Band minimum with Rashba spin–orbit coupling, in a rectangular lattice with plane group p2mg

A spin-½ particle in the infinite plane has H = p² + 1.5 p₁σy − 1.5 p₂σx + V, where p₁ and p₂ are the components of −i∇ along ∇x and across it (on the side of ∇y), and

V = 1.5 C₁ − C₂
C₁ = sin x sin y
C₂ = cos 2x cos y

The coordinates are the phases bᵢ·r of the cell's reciprocal basis, so ∇² = ∂x² + 1.5∂y², with energies in units of ħ²b₁²/2m. Reciprocal vectors G = (h, j) have integer entries, and |G|² = h² + 1.5j². Bound its least energy E₁ over all Bloch vectors.

Bounds are rounded outwards (lower ones down, upper ones up), and squared distances are rounded up. Percentages come from the printed numbers.

Term by term V ≥ −(1.5×1 + 1×1) = −2.5, and subdividing the cell proves V ≥ v = −1.81. First bound E₀, the least energy of p² + V, whose eigenfunction is positive and so fully symmetric.

function | t = p² | mean square
f₁ = 1 | 0 | 1
f₂ = sin x sin y | 2.5 | 1/4
f₃ = cos 2x | 4 | 1/2
f₄ = cos 2x cos y | 5.5 | 1/4
f₅ = cos 2y | 6 | 1/2
f₆ = sin x sin 2y | 7 | 1/4
f₇ = cos 2x cos 2y | 10 | 1/4
f₈ = sin 3x sin 2y | 15 | 1/4

C₁f₁ = f₂
C₂f₁ = f₄
Vf₁ = 1.5 f₂ − f₄
C₁f₂ = (1/4) f₁ − (1/4) f₃ − (1/4) f₅ + (1/4) f₇
C₂f₂ = −(1/4) f₆ + (1/4) f₈
Vf₂ = 0.375 f₁ − 0.375 f₃ − 0.375 f₅ + 0.25 f₆ + 0.375 f₇ − 0.25 f₈

Orthogonal to f₁ and f₂, p² + V ≥ t + v ≥ 1.5 − 1.81 = −0.31. So E = −0.311 is a lower bound if the Schur complement of p² + V − E on f₁ and f₂ is nonnegative. Each other function lowers that by at most the product of its couplings over t + v − E, which leaves [[a, b], [b, c]], with
a = 0.311 − 0.25/4.001 ≥ 0.2485
c = 0.70275 − 0.0703125/2.501 − 0.0703125/4.501 − 0.015625/5.501 − (9/256)/8.501 − 0.015625/13.501 ≥ 0.6508
b = 0.375
As a > 0 and ac ≥ b², E₀ ≥ −0.311. From above, f₁ + u f₂ has energy (0.75 u + 0.625 u²)/(1 + 0.25 u²), and u = −0.55 gives E₀ ≤ −0.207. More functions give −0.2584 ≤ E₀ ≤ −0.2583.

Without V the least energy is min [p² − 1.5 |p|] = −0.5625, so E₁ ≥ −2.373. Multiplying the minimizing spinor plane wave by that eigenfunction gives E₁ ≤ E₀ − 0.5625 ≤ −0.820. Completing squares, H = (p₁ + 0.75σy)² + (p₂ − 0.75σx)² − 1.125 + V. A gauge field, even a matrix one, can't bring the kinetic energy below that of the spinor's modulus, so this diamagnetic inequality gives E₁ ≥ E₀ − 1.125 ≥ −1.384. Or give a share s of p² to the spin terms and the rest to V, and add the two parts' least energies. These rows include the best of s = 0.1, 0.2, …, 0.9:

s | spin part ≥ | lattice part ≥ | E₁ ≥
0.5 | −1.125 | −0.467 | −1.592
0.7 | −0.804 | −0.666 | −1.470
0.9 | −0.625 | −1.083 | −1.708

V's symmetries, with the spin turned to match, and time reversal leave 1/4 of the zone, a quadrilateral with corners Γ = (0, 0), X = (1/2, 0), Y = (0, 1/2) and S = (1/2, 1/2). Keep 142 spinor waves, and use H ≥ p² − 1.5 |p| − 1.81 on the rest, with |p| ≥ |G| − max |k|, in a Schur complement at energy 0.7, to get a lower matrix. Cut the domain into cells, and let μ be the lower matrix's least eigenvalue at k, which is at most the lowest band there. For any point c, μ − |k − c|² is concave in k, so its least value at the corners bounds the whole cell. With rounded entries, eight triangles give E₁ ≥ −1.026:

corners | μ there | c | squared distance to c | least difference
Γ, (0, 1/4), (1/8, 1/8) | −0.984, −1.012, −1.004 | (0, 0.16) | 0.039, 0.013, 0.018 | −1.025
Γ, (1/4, 0), (1/8, 1/8) | −0.984, −0.992, −1.004 | (0.14, 0.06) | 0.025, 0.018, 0.007 | −1.011
(0, 1/4), Y, (1/4, 1/4) | −1.012, −0.961, −0.995 | (0.09, 0.31) | 0.014, 0.063, 0.031 | −1.026
(1/8, 1/8), (0, 1/4), (1/4, 1/4) | −1.004, −1.012, −0.995 | (0.09, 0.23) | 0.018, 0.009, 0.027 | −1.022
(1/8, 1/8), (1/4, 0), (1/4, 1/4) | −1.004, −0.992, −0.995 | (0.24, 0.13) | 0.014, 0.026, 0.022 | −1.018
(1/4, 0), X, (1/4, 1/4) | −0.992, −0.924, −0.995 | (0.25, 0.13) | 0.026, 0.088, 0.022 | −1.018
(1/4, 1/4), Y, S | −0.995, −0.961, −0.921 | (0.21, 0.39) | 0.031, 0.063, 0.103 | −1.026
(1/4, 1/4), X, S | −0.995, −0.924, −0.921 | (0.42, 0.25) | 0.029, 0.101, 0.101 | −1.025

Ritz's value at (0, 15/64), found by the bisection below, gives E₁ ≤ −1.011747. The slack is the distance to the best upper bound, as a share of E₀ − E₁ ≈ 0.753. Now bisect the worst cell repeatedly, each half keeping its parent's bound if that is better. Here the corner values and distances aren't rounded.

method | E₁ ≥ | slack | time
diamagnetic | −1.384 | 49% | –
sharing, s = 0.7 | −1.470 | 61% | –
two triangles | −1.111 | 13% | 29 ms
eight triangles | −1.025 | 1.8% | 0.2 s
30 triangles | −1.01229 | 0.072% | 0.7 s
120 triangles | −1.011769 | 0.0029% | 3.1 s

So −1.011769 ≤ E₁ ≤ −1.011747. At Γ the band is at least −0.984, so the minimum isn't there. The spin terms gain between 1.33 and 1.34 times what they do without V. At other couplings:

spin–orbit terms times | E₀ − E₁ | without V | a near-best k
0.5 | [0.172, 0.173] | 0.141 | (0.39, 0)
1 | [0.753, 0.754] | 0.563 | (0, 0.23)
1.5 | [1.608, 1.609] | 1.266 | (0.21, 0)